Proving Temple's hypothesis for ¹A₁, ³A₁ and ³B₂ in LiHeH₂⁵⁺ (75° rhombus, R = 1.25 bohr)

Two electrons move in the continuum around fixed nuclei: Li, H(1), He and H(2) go round a rhombus of side R, whose angle at Li is 75°, where R = 1.25. In atomic units Ĥ = h₁ + h₂ + 1/r₁₂, with h = −∇²/2 − 3/r_Li − 1/r_H(1) − 2/r_He − 1/r_H(2). Energies omit the nuclear repulsion, 2·2/1.25 + 2·3/1.25 + 1/1.5219 + 6/1.9834 ≈ 11.682. The point group is C2v, with Li at (0, 0, 0.85), H(1) at (0, 0.76, −0.14), He at (0, 0, −1.13) and H(2) at (0, −0.76, −0.14). In each of the sectors ¹A₁ (totally symmetric), ³A₁ and ³B₂ (transforming like y), the levels are E₀ ≤ E₁ ≤ …, with each multiplet counted once. How much repulsion must a bound on E₁ keep for Temple's inequality to bound E₀?

Bounds are rounded outwards (lower ones and ρ down, upper ones up). Gaps and widths come from the printed numbers, and the gaps are rounded up.

For a normalized ψ of K symmetrized correlated Gaussians, λ = ⟨Ĥ⟩ is an upper bound and r = (Ĥ − λ)ψ is the residual. If λ < ρ ≤ E₁, then (Ĥ − E₀)(Ĥ − ρ) ≥ 0, which gives Temple's E₀ ≥ λ − ‖r‖²/(ρ − λ). Even with half its kinetic energy, h is certified to stay above −13.1. So with T the electrons' kinetic energy and any s > 0, Ĥ + c ≥ (T + s)/2 for c = 26.2 + s/2. Dividing the product by Ĥ + c discounts the residual's short wavelengths, and gives the weighted bound E₀ ≥ λ − μ(ρ + c)/(ρ − λ) for a certified μ ≥ 2⟨r|(T + s)⁻¹|r⟩. Both norms are rounded up far enough to cover the rounding of λ.

The states of h below −1.28 are counted by the eigenvalues above 1 of its Birman–Schwinger kernel. Expanding that in 2024 Sturmians, with a bound on the rest, shows that eigenvalue number 28 is at most 0.975, so there are only 27: 12×a₁ + 6×b₂ + 6×b₁ + 3×a₂. Gaussian orbitals |i⟩ approximate those, and 2×b₁ + 2×b₂ + 5×a₁ + a₂ more, marked °, allow for correlation. Bounds on their residuals prove h ≥ Σ eᵢ|i⟩⟨i| − 1.28(1 − P), where P projects on all 37. These are the main ones used below, with their radius about the centre of charge, their mean inverse distance from each kind of centre (which shows where they sit) and their e:

orbital | √⟨r²⟩ | ⟨1/r_Li⟩ | ⟨1/r_H(1)⟩ | ⟨1/r_He⟩ | e
1a₁ | 0.957 | 2.89 | 0.86 | 0.54 | −7.192
2a₁ | 1.14 | 0.79 | 0.97 | 1.75 | −5.341
1b₂ | 1.26 | 0.82 | 1.14 | 0.69 | −3.974
3a₁ | 1.30 | 0.95 | 0.96 | 1.31 | −3.701
4a₁ | 2.0 | 0.84 | 0.58 | 0.45 | −2.865
2b₂ | 1.7 | 0.73 | 0.69 | 0.66 | −2.668
5a₁ | 2.3 | 0.55 | 0.53 | 0.63 | −2.352
3b₂ | 2.6 | 0.47 | 0.57 | 0.44 | −2.028
7a₁ | 2.9 | 0.46 | 0.45 | 0.56 | −1.783
8a₁ | 2.2 | 0.59 | 0.55 | 0.62 | −1.771
4b₂ | 2.5 | 0.50 | 0.49 | 0.51 | −1.663
5b₂ | 3.4 | 0.40 | 0.39 | 0.38 | −1.479
13a₁° | 1.8 | 1.42 | 0.78 | 0.98 | −0.795
14a₁° | 2.2 | 0.78 | 0.74 | 1.34 | −0.771
8b₂° | 2.3 | 1.07 | 0.74 | 0.61 | −0.526
17a₁° | 2.2 | 1.88 | 0.69 | 0.84 | −0.199

Without repulsion a configuration has its bare energy, the sum of its e. A state with an electron outside P is only known to lie above −7.192 − 1.28 = −8.472, a ceiling on every bound from these orbitals. Bazley's projection restores part of the repulsion: by Cauchy–Schwarz, 1/r₁₂ is at least the operator that is (Q r₁₂ Q)⁻¹ on a set Q of configurations and 0 elsewhere, so that replacement lowers every level. A bound is set either by an eigenvalue of the matrix inside Q or by something left outside. Q starts from the lowest two configurations. Each later step adds the lowest one outside if that holds the bound down, and otherwise the one that gains most at that step. The first few give a certificate: with their bare energies D on a diagonal and a rounded matrix M ≥ Q r₁₂ Q, completing squares in D + M⁻¹ − x leaves as many negative ones as there are eigenvalues below x. That is done with the exact M⁻¹ and shown rounded, without terms under 0.0005, and rounding M and x can leave it a little below the table's row for the same configurations. The conclusions use each table's last row, and not these short certificates. Each table also shows how far below λ the two bounds on E₀ fall with that ρ, rounded up.

¹A₁ has 17·18/2 (a₁⊗a₁) + 8·9/2 (b₂⊗b₂) + 8·9/2 (b₁⊗b₁) + 4·5/2 (a₂⊗a₂) = 235 configurations. With K = 256 (100 s), λ = −12.7828217, ‖r‖² = 0.314, s = 5, c = 28.7 and μ = 4.86×10⁻⁶.

added to Q | its bare energy | ρ set by | ρ | ρ − λ | Temple gap | weighted gap
nothing |  | 1a₁ 2a₁ | −12.533 | 0.2498217 | 1.26 | 0.0003146
(1a₁)² | −7.192 − 7.192 = −14.384 | 1a₁ 2a₁ | −12.533 | 0.2498217 | 1.26 | 0.0003146
1a₁ 2a₁ | −7.192 − 5.341 = −12.533 | Q's matrix | −11.872 | 0.9108217 | 0.345 | 0.0000898
1a₁ 3a₁ | −7.192 − 3.701 = −10.893 | Q's matrix | −11.834 | 0.9488217 | 0.331 | 0.0000864
1a₁ 5a₁ | −7.192 − 2.352 = −9.544 | Q's matrix | −11.826 | 0.9568217 | 0.329 | 0.0000858
1a₁ 17a₁° | −7.192 − 0.199 = −7.391 | Q's matrix | −11.821 | 0.9618217 | 0.327 | 0.0000853
(2a₁)² | −5.341 − 5.341 = −10.682 | Q's matrix | −11.816 | 0.9668217 | 0.325 | 0.0000849
all 235 |  | Q's matrix | −11.769 | 1.0138217 | 0.310 | 0.0000812

Dropping the repulsion already gives ρ > λ. For the first three, with x = −11.835:

rows of M | rows of M⁻¹, to four decimals | diagonal of D + M⁻¹ − x
0.771  −0.207  −0.084 | 1.3668  0.2074  0.1294 | −1.1822
−0.207  1.629  −0.425 | 0.2074  0.6920  0.1986 | −0.0060
−0.084  −0.425  1.569 | 0.1294  0.1986  0.6981 | 1.6401

The quadratic form is about 1.640(v₃ + 0.079v₁ + 0.121v₂)² − 1.192(v₁ − 0.161v₂)² + 0.0008v₂². Outside Q nothing is below (2a₁)² at −10.682, so E₁ ≥ −11.835, against the table's −11.834.

³A₁ has 17·16/2 (a₁⊗a₁) + 8·7/2 (b₂⊗b₂) + 8·7/2 (b₁⊗b₁) + 4·3/2 (a₂⊗a₂) = 198 configurations. With K = 256 (110 s), λ = −11.9085365, ‖r‖² = 0.323, s = 5, c = 28.7 and μ = 5.89×10⁻⁶.

added to Q | its bare energy | ρ set by | ρ | ρ − λ | Temple gap | weighted gap
nothing |  | 1a₁ 3a₁ | −10.893 | 1.0155365 | 0.319 | 0.0001033
1a₁ 2a₁ | −7.192 − 5.341 = −12.533 | 1a₁ 3a₁ | −10.893 | 1.0155365 | 0.319 | 0.0001033
1a₁ 3a₁ | −7.192 − 3.701 = −10.893 | Q's matrix | −10.259 | 1.6495365 | 0.196 | 0.0000659
1a₁ 8a₁ | −7.192 − 1.771 = −8.963 | Q's matrix | −10.249 | 1.6595365 | 0.195 | 0.0000655
1a₁ 13a₁° | −7.192 − 0.795 = −7.987 | Q's matrix | −10.237 | 1.6715365 | 0.194 | 0.0000651
1a₁ 7a₁ | −7.192 − 1.783 = −8.975 | Q's matrix | −10.228 | 1.6805365 | 0.193 | 0.0000648
1a₁ 14a₁° | −7.192 − 0.771 = −7.963 | Q's matrix | −10.224 | 1.6845365 | 0.192 | 0.0000647
all 198 |  | Q's matrix | −10.195 | 1.7135365 | 0.189 | 0.0000637

Dropping the repulsion already gives ρ > λ. For the first three, with x = −10.25:

rows of M | rows of M⁻¹, to four decimals | diagonal of D + M⁻¹ − x
1.757  −0.328  0.022 | 0.5911  0.1184  0.0087 | −1.6919
−0.328  1.659  −0.282 | 0.1184  0.6391  0.0762 | −0.0039
0.022  −0.282  2.332 | 0.0087  0.0762  0.4379 | 1.7249

The quadratic form is about 1.725(v₃ + 0.005v₁ + 0.044v₂)² − 1.692(v₁ − 0.070v₂)² + 0.0010v₂². Outside Q nothing is below 1a₁ 4a₁ at −10.057, so E₁ ≥ −10.25, against the table's −10.249.

³B₂ has 17·8 (a₁⊗b₂) + 8·4 (b₁⊗a₂) = 168 configurations. With K = 256 (99 s), λ = −10.430351, ‖r‖² = 0.324, s = 5, c = 28.7 and μ = 1.42×10⁻⁵.

added to Q | its bare energy | ρ set by | ρ | ρ − λ | Temple gap | weighted gap
nothing |  | 1a₁ 2b₂ | −9.860 | 0.570351 | 0.569 | 0.000470
1a₁ 1b₂ | −7.192 − 3.974 = −11.166 | 1a₁ 2b₂ | −9.860 | 0.570351 | 0.569 | 0.000470
1a₁ 2b₂ | −7.192 − 2.668 = −9.860 | 2a₁ 1b₂ | −9.315 | 1.115351 | 0.291 | 0.000247
2a₁ 1b₂ | −5.341 − 3.974 = −9.315 | Q's matrix | −9.300 | 1.130351 | 0.287 | 0.000244
1a₁ 5b₂ | −7.192 − 1.479 = −8.671 | Q's matrix | −9.290 | 1.140351 | 0.285 | 0.000242
1a₁ 8b₂° | −7.192 − 0.526 = −7.718 | Q's matrix | −9.278 | 1.152351 | 0.282 | 0.000240
1a₁ 4b₂ | −7.192 − 1.663 = −8.855 | Q's matrix | −9.269 | 1.161351 | 0.279 | 0.000238
all 168 |  | Q's matrix | −9.248 | 1.182351 | 0.275 | 0.000234

Dropping the repulsion already gives ρ > λ. For the first three, with x = −9.301:

rows of M | rows of M⁻¹, to four decimals | diagonal of D + M⁻¹ − x
1.518  −0.236  −0.041 | 0.6728  0.0867  0.0189 | −1.1922
−0.236  1.842  −0.051 | 0.0867  0.5545  0.0188 | −0.0045
−0.041  −0.051  1.689 | 0.0189  0.0188  0.5931 | 0.5791

The quadratic form is about −1.192(v₁ − 0.073v₂ − 0.016v₃)² + 0.579(v₃ + 0.035v₂)² + 0.0011v₂². Outside Q nothing is below 1a₁ 3b₂ at −9.220, so E₁ ≥ −9.301, against the table's −9.300.

Below, E₀ is enclosed by λ and the smallest gap. Separate Ritz calculations bound E₁ from above. The width of E₀'s enclosure is given relative to the ionization energy (the ion's ground energy, from a separate trial function, less this level's upper bound: −7.188 + 12.782 = 5.594 for ¹A₁, −7.188 + 11.908 = 4.720 for ³A₁, −7.188 + 10.430 = 3.242 for ³B₂).

sector | leading configurations of E₀ → E₁ (uncertified) | E₀ | width | E₁ | E₁ − E₀
¹A₁ | (1a₁)² (91%) → 1a₁ 2a₁ (89%) | [−12.7829029, −12.7828217] | 0.0015% | [−11.769, −11.716] | [1.013, 1.067]
³A₁ | 1a₁ 2a₁ (99%) → 1a₁ 3a₁ (98%) | [−11.9086002, −11.9085365] | 0.0013% | [−10.195, −10.171] | [1.713, 1.738]
³B₂ | 1a₁ 1b₂ (98%) → 1a₁ 2b₂ (95%) | [−10.430585, −10.430351] | 0.0072% | [−9.248, −9.225] | [1.182, 1.206]

The second Ritz value of ψ's Gaussians, −10.165 in ³A₁ and −9.219 in ³B₂, is above E₁ and would be a false ρ. The lowest triplet is ³A₁, as the same methods give ³B₂ ≥ −10.430585, ³B₁ ≥ −9.959 and ³A₂ ≥ −8.900.